Handy–Bessis bounds for the potential 1/r⁴ − 3/r³ − 4/r + r² (two dimensions, ℓ = 0)

A particle in two dimensions has H = ½p² + V(r), with V = 1/r⁴ − 3/r³ − 4/r + r² and ħ = m = 1. Its angular momentum is ℓ = 0. Bound the lowest level of this sector, E₀.

Bounds, including derived ones, are rounded outwards (lower ones down, upper ones up). Widths and widening factors come from the printed numbers.

The reduced radial function u obeys −0.5u″ + Uu = Eu, with U = r⁻⁴ − 3r⁻³ − 0.125r⁻² − 4r⁻¹ + r², and vanishes at the origin faster than any power. The lowest state has no node, so μₜ = ∫rᵗu dr are the moments of a positive measure. For a test function h, (H − E)h = R with
  R = −0.5h″ + (r² − 4r⁻¹ − 0.125r⁻² − 3r⁻³ + r⁻⁴ − E)h.
At E = E₀, ∫Ru dr = 0. Taking h = rᵗ for any integer t gives
  μₜ₊₂ − Eμₜ − 4μₜ₋₁ − 0.125(2t − 1)²μₜ₋₂ − 3μₜ₋₃ + μₜ₋₄ = 0
With μ₀ = 1, in terms of E, μ₁, μ₋₁, μ₂, μ₋₂ and μ₃,
  μ₋₄ = 12 + E + 3Eμ₁ + 4.375μ₋₁ − μ₂ + 9.125μ₋₂ − 3μ₃
  μ₋₅ = (2592 + 192E − 64μ₁ + 648Eμ₁ + 849μ₋₁ + 64Eμ₋₁ − 192μ₂ + 2224μ₋₂ − 648μ₃)/64
  μ₋₃ = 4 + Eμ₁ + 0.125μ₋₁ + 3μ₋₂ − μ₃
  μ₋₆ = (11136 + 776E − 192μ₁ + 2800Eμ₁ + 3454μ₋₁ + 192Eμ₋₁ − 776μ₂ + 9265μ₋₂ + 64Eμ₋₂ − 2800μ₃)/64

Their Hankel matrix must be positive, also when weighted by r. Where that fails, some h has R > 0, which the integral above forbids at E₀. At E = −8.2,
  h = r⁴ − 12r³ + 53r² − 100.8r + 90.15 − 36.25r⁻¹ + 7.34r⁻² − 0.74r⁻³ + 0.03r⁻⁴
  h″ = 12r² − 72r + 106 − 72.5r⁻³ + 44.04r⁻⁴ − 8.88r⁻⁵ + 0.6r⁻⁶
  R = r⁶ − 12r⁵ + 61.2r⁴ − 203.2r³ + 566.625r² − 1040.31r + 1127.145 − 816.99r⁻¹ + 549.34925r⁻² − 365.89675r⁻³ + 179.1685r⁻⁴ − 53.8575r⁻⁵ + 9.25625r⁻⁶ − 0.83r⁻⁷ + 0.03r⁻⁸
R is positive for r > 0, with minimum 0.049 at r ≈ 0.504. As h > 0 too, the local energy E + R/h exceeds E, and E₀ > −8.2 (Barta).
At E = −1,
  h = r³ − 14r² + 70r − 106 + 46.6r⁻¹ − 8r⁻² + 0.5r⁻³
  h″ = 6r − 28 + 93.2r⁻³ − 48r⁻⁴ + 6r⁻⁵
  R = r⁵ − 14r⁴ + 71r³ − 124r² + 169.475r − 381.25 + 505.35r⁻¹ − 405.15r⁻² + 368.075r⁻³ − 222.8r⁻⁴ + 67.5375r⁻⁵ − 9.5r⁻⁶ + 0.5r⁻⁷
R is positive for r > 0, with minimum 0.27 at r ≈ 1.49. Here h changes sign at r ≈ 0.273 and 1.58. Kept only where h < 0, so that hR < 0, the test function is a trial state of energy below E, so E₀ < −1.
The table has the best bounds found as more moments are used, each with an exactly checked h. Diagonalization guides the search for E. The interval's width is relative to the first excitation energy in this sector, E₁ − E₀ ≈ 7.40.

moments | matrix size | E₀ | width | seconds
r⁻⁴ to r² | 4 | ≥ −18.6 | — | 0.02
r⁻⁵ to r³ | 5 | ≥ −18.6 | — | 0.03
r⁻⁶ to r⁴ | 6 | ≥ −10.5 | — | 0.03
r⁻⁷ to r⁵ | 7 | [−10.5, −3.1] | 1.0 | 0.04
r⁻⁸ to r⁶ | 8 | [−7.9, −4.7] | 0.43 | 0.05
r⁻⁹ to r⁷ | 9 | [−7.8, −6.64] | 0.16 | 0.05
r⁻¹¹ to r⁹ | 11 | [−7.17, −7.013] | 0.021 | 0.08
r⁻¹³ to r¹¹ | 13 | [−7.073, −7.0574] | 0.0021 | 0.1
r⁻¹⁵ to r¹³ | 15 | [−7.0627, −7.06142] | 1.7×10⁻⁴ | 0.2
r⁻¹⁷ to r¹⁵ | 17 | [−7.06174, −7.061651] | 1.2×10⁻⁵ | 0.2
r⁻²¹ to r¹⁹ | 21 | [−7.0616752, −7.0616717] | 4.7×10⁻⁷ | 0.5

With moments from r⁻¹¹ to r⁹: leaving out the matrix weighted by r widens the interval to [−7.20, −6.67], by a factor of 3.4.

E₀ is concave in the coefficient of r⁻³ in V, with slope ⟨r⁻³⟩. The same method gives E₀ ≥ −7.1864724 at −3.02 and E₀ ≥ −6.9390019 at −2.98. The chords to E₀ ≤ −7.0616717 at −3 put ⟨r⁻³⟩ in [6.13, 6.25], and diagonalization gives 6.19.

Let E* be the lowest level for ℓ = 1. With test functions h,
  R = −0.5h″ + (r² − 4r⁻¹ + 0.375r⁻² − 3r⁻³ + r⁻⁴ − E)h
  μₜ₊₂ − Eμₜ − 4μₜ₋₁ − 0.125(2t + 1)(2t − 3)μₜ₋₂ − 3μₜ₋₃ + μₜ₋₄ = 0
  μ₋₄ = 12 + E + 3Eμ₁ + 2.875μ₋₁ − μ₂ + 8.625μ₋₂ − 3μ₃
  μ₋₅ = (2464 + 192E − 64μ₁ + 616Eμ₁ + 537μ₋₁ + 64Eμ₋₁ − 192μ₂ + 2032μ₋₂ − 616μ₃)/64
  μ₋₃ = 4 + Eμ₁ − 0.375μ₋₁ + 3μ₋₂ − μ₃
At E = −10,
  h = r² − 5r + 7.4 − 2.2r⁻¹ + 0.2r⁻²
  h″ = 2 − 4.4r⁻³ + 1.2r⁻⁴
  R = r⁴ − 5r³ + 17.4r² − 56.2r + 93.575 − 56.475r⁻¹ + 29.575r⁻² − 26.625r⁻³ + 13.475r⁻⁴ − 2.8r⁻⁵ + 0.2r⁻⁶
R is positive for r > 0, with minimum 0.37 at r ≈ 0.485. Also h > 0, so E* > −10.
At E = 0,
  h = r³ − 20r² + 125r − 210 + 93r⁻¹ − 16r⁻² + r⁻³
  h″ = 6r − 40 + 186r⁻³ − 96r⁻⁴ + 12r⁻⁵
  R = r⁵ − 20r⁴ + 125r³ − 214r² + 170.375r − 506.5 + 948.875r⁻¹ − 845.75r⁻² + 760.875r⁻³ − 451r⁻⁴ + 135.375r⁻⁵ − 19r⁻⁶ + r⁻⁷
R is positive for r > 0, with minimum 0.62 at r ≈ 1.65. Here h changes sign at r ≈ 0.250 and 1.73, so E* < 0.
Moments from r⁻²¹ to r¹⁹ put E* in [−5.6227193, −5.6227164], and E* − E₀ in [1.4389524, 1.4389588].